Sums of squares for a spin-½ chain with XXZ and X terms

Each site n ∈ ℤ has a spin ½, with Pauli matrices Xₙ, Yₙ, Zₙ, and

H = Σₙ [XₙXₙ₊₁Zₙ₊₂ − 0.25 Xₙ].

Bound the ground-state energy per site, e, by writing H as a constant plus squares.

Bounds are rounded outwards (lower ones down, upper ones up), but values after ≈ are rounded to the nearest. Gaps come from the printed numbers.

Term by term, e ≥ −1.25. Anticommuting terms do better, with a term shared among its translates where that helps: ((1/3)X₁X₂Z₃ + (1/3)X₂X₃Z₄ + (1/3)X₃X₄Z₅)² = 1/3, which leaves −0.25X₁, so e ≥ −0.25 − √(1/3) ≥ −0.828.

A square A†A has a nonnegative mean, and a Pauli string's lies in [−1, 1]. Write ≃ for equality once summed over translates.
A = 8 − 3X₃ + X₂Z₃ + X₁Z₃ + 3X₁X₂Z₃ + 3X₂X₃Z₄ + 3X₃X₄Z₅ has A†A = 102 + 6X₁ + 6X₂ − 48X₃ + 2X₁X₂ + 16X₂Z₃ − 18X₄Z₅ + 16X₁Z₃ − 18X₂Z₄ + 48X₁X₂Z₃ + 48X₂X₃Z₄ + 48X₃X₄Z₅ ≃ 102 − 36X₁ + 2X₁X₂ − 2X₁Z₂ − 2X₁Z₃ + 144X₁X₂Z₃.
The summand of H is then ≃ (1/144) A†A − 17/24 − (1/72) X₁X₂ + (1/72) X₁Z₂ + (1/72) X₁Z₃, so e ≥ −17/24 − 1/72 − 1/72 − 1/72 = −3/4 ≈ −0.7500.

Matrix-product states of bond dimension χ give e ≤ −0.654 (χ = 2), −0.674 (χ = 4) and −0.675 (χ = 8 to 32). The best product state found has −0.5931, which puts the correlation energy at about 0.0819. Gaps to −0.675 below are fractions of that.

A semidefinite program finds the best squares built from all strings, of limited length, in a window of sites, with leftover terms of H bounded by their size:

most factors | most sites spanned | window | strings | e ≥ | gap | time
1 | 1 | 4 | 13 | −1.25 | 702% | 0.02 s
1 | 1 | 12 | 37 | −1.25 | 702% | 0.03 s
2 | 2 | 4 | 40 | −0.800 | 153% | 0.04 s
2 | 2 | 10 | 112 | −0.792 | 143% | 0.4 s
2 | 3 | 6 | 100 | −0.718 | 53% | 0.3 s
3 | 3 | 4 | 112 | −0.793 | 144% | 0.2 s
3 | 3 | 6 | 208 | −0.691 | 20% | 3 s
2 | 3 | 10 | 184 | −0.715 | 49% | 3 s

So −0.691 ≤ e ≤ −0.675. The lower bound comes from the row (3, 3, 6), by a separate certificate that is not printed. The row (2, 3, 6) falls from −0.718 to −0.776 when the squares may not use XₙZₙ₊₁ anywhere, −0.773 without Xₙ, −0.767 without XₙZₙ₊₂, −0.751 without YₙZₙ₊₁, −0.733 without XₙYₙ₊₂, −0.725 without XₙXₙ₊₁, −0.722 without XₙYₙ₊₁ and −0.722 without Zₙ. Other strings, which it uses no more than these, were not tested.

uncertified mean | best row's optimum | trial state
XₙXₙ₊₁Zₙ₊₂ | −0.519 | −0.485
Xₙ | 0.686 | 0.762
XₙXₙ₊₁ | 0.422 | 0.536
XₙZₙ₊₁ | −0.415 | −0.451
XₙZₙ₊₂ | −0.445 | −0.463